The lowest band of a two-dimensional electron in a reversing magnetic field

H = −∂²/∂x² + (−i∂/∂y − A(x))² + V(x) acts in the continuum plane. The field B = A′ is 1 for x < 0, −2 for 0 < x < 0.5 and 1 for x > 0.5, and A(0) = 0. V is −0.5 for 0 < x < 0.5, and otherwise 0. Enclose E, the bottom of the spectrum.

Bounds are rounded outwards (lower ones down, upper ones up), and the least values of G and the parabolas' minima are rounded down. Gaps come from the printed numbers.

Here A = x, −2x and x − 1.5 in turn. For ψ = e^(iky)f(x), the potential for f is (A − k)² + V, with lowest level E(k). The commutator of the two velocities gives H ≥ −B + V ≥ −1. Keeping some kinetic energy, H ≥ −0.75∂²/∂x² + ½B + V, a potential with steps 0.5, −1.5 and 0.5 whose spectrum starts above 0.225.

From above, take f = 25 − 4x² on −2.5 < x < 2.5, and 0 elsewhere.
x | ∫f² | ∫f′² | ∫Af² | ∫A²f²
−2.5 to 0 | 2500/3 | 1000/3 | −15625/24 | 15625/21
0 to 0.5 | 4564/15 | 8/3 | −1801/12 | 2084/21
0.5 to 2.5 | 7936/15 | 992/3 | −1088/5 | 19072/105
The best k is ⟨A⟩ ≈ −0.6112, with energy 0.4000 + 0.6150 − 0.3736 − 0.0913 (the last from V), so E ≤ 0.551.

At k = −0.5, for any continuous F, expanding ∫(f′ + Ff)² ≥ 0 bounds E(k) by the least of G = F′ − F² + (A + 0.5)² + V.
x | F | G | least
below −1.5 | 0.13 + 0.9x | 1.1331 + 0.766x + 0.19x² | 0.361
−1.5 to −1.25 | 0.04 + 0.84x | 1.0884 + 0.9328x + 0.2944x² | 0.351
−1.25 to −1 | −0.01 + 0.8x | 1.0499 + 1.016x + 0.36x² | 0.342
−1 to −0.75 | −0.05 + 0.76x | 1.0075 + 1.076x + 0.4224x² | 0.353
−0.75 to −0.5 | −0.11 + 0.68x | 0.9179 + 1.1496x + 0.5376x² | 0.358
−0.5 to −0.25 | −0.17 + 0.56x | 0.7811 + 1.1904x + 0.6864x² | 0.357
−0.25 to 0 | −0.21 + 0.4x | 0.6059 + 1.168x + 0.84x² | 0.366
0 to 0.25 | −0.21 + 0.84x | 0.5459 − 1.6472x + 3.2944x² | 0.340
0.25 to 0.5 | −0.21 + 0.84x | 0.5459 − 1.6472x + 3.2944x² | 0.340
0.5 to 0.75 | 0.01 + 0.4x | 1.3999 − 2.008x + 0.84x² | 0.366
0.75 to 1 | −0.11 + 0.56x | 1.5479 − 1.8768x + 0.6864x² | 0.357
1 to 1.25 | −0.23 + 0.68x | 1.6271 − 1.6872x + 0.5376x² | 0.358
1.25 to 1.5 | −0.33 + 0.76x | 1.6511 − 1.4984x + 0.4224x² | 0.353
1.5 to 1.75 | −0.39 + 0.8x | 1.6479 − 1.376x + 0.36x² | 0.342
1.75 to 2 | −0.46 + 0.84x | 1.6284 − 1.2272x + 0.2944x² | 0.351
above 2 | −0.58 + 0.9x | 1.5636 − 0.956x + 0.19x² | 0.361
So E(−0.5) ≥ 0.340, against an uncertified estimate of 0.421.

Outside −3.5 ≤ k ≤ 2.5, |A − k| ≥ 2.5 for 0 ≤ x ≤ 0.5. Any zero of A − k then has 2.5 magnetic lengths of uniform field on each side. Cut out with Neumann ends, that oscillator starts above 0.98|B|, and the potential is higher everywhere else, so E(k) ≥ 0.98. In between, E(k) − k² is a minimum of functions linear in k, so it's concave and lies above its chords. Fine step potentials bound E(k) at each node:
k | E(k) ≥ | parabola below E back to the last node (rounded) | its minimum
−3.5 | 0.999 | – | –
−2.6 | 0.999 | k² + 6.1000k + 10.0990 | 0.796 at −3.05
−1.7 | 0.945 | k² + 4.2400k + 5.2630 | 0.768 at −2.12
−1 | 0.581 | k² + 2.1800k + 1.7610 | 0.572 at −1.09
−0.7 | 0.448 | k² + 1.2567k + 0.8377 | 0.448 at −0.7
−0.52 | 0.421 | k² + 1.0700k + 0.7070 | 0.420 at −0.54
−0.4 | 0.428 | k² + 0.9783k + 0.6593 | 0.420 at −0.49
0 | 0.581 | k² + 0.7825k + 0.5810 | 0.427 at −0.39
0.4 | 0.830 | k² + 0.2225k + 0.5810 | 0.581 at 0
1.2 | 0.994 | k² − 1.3950k + 1.2280 | 0.741 at 0.70
2.5 | 0.999 | k² − 3.6962k + 3.9894 | 0.573 at 1.85
The weakest stretch, −0.52 to −0.4, gives E ≥ 0.420.

Finite elements at k = −0.5 give E ≤ 0.421507. Adding nodes where the bound is weakest, with each E(k) bounded to five places:
nodes | weakest k | lower | gap/max abs(B) | seconds
2 | −0.50 | −8.1 | 4.3 | 0.8
4 | 1.17 | −0.8 | 0.61 | 1
7 | −0.44 | 0.383 | 0.019 | 2
11 | −0.49 | 0.42066 | 4.2e-4 | 3
13 | −0.50 | 0.421440 | 3.4e-5 | 4
With 13 nodes, the parabolas stay above the unrounded upper bound outside [−0.7, −0.4], so any minimizing k lies there.

At k = −0.5, ⟨x⟩ ≈ 0.25, ⟨(A − k)²⟩ ≈ 0.204 and E″ ≈ 1.4, and the regions hold 0.3887, 0.2226 and 0.3887 of the state (uncertified). The band dips at least 0.578 below the bulk Landau level 1.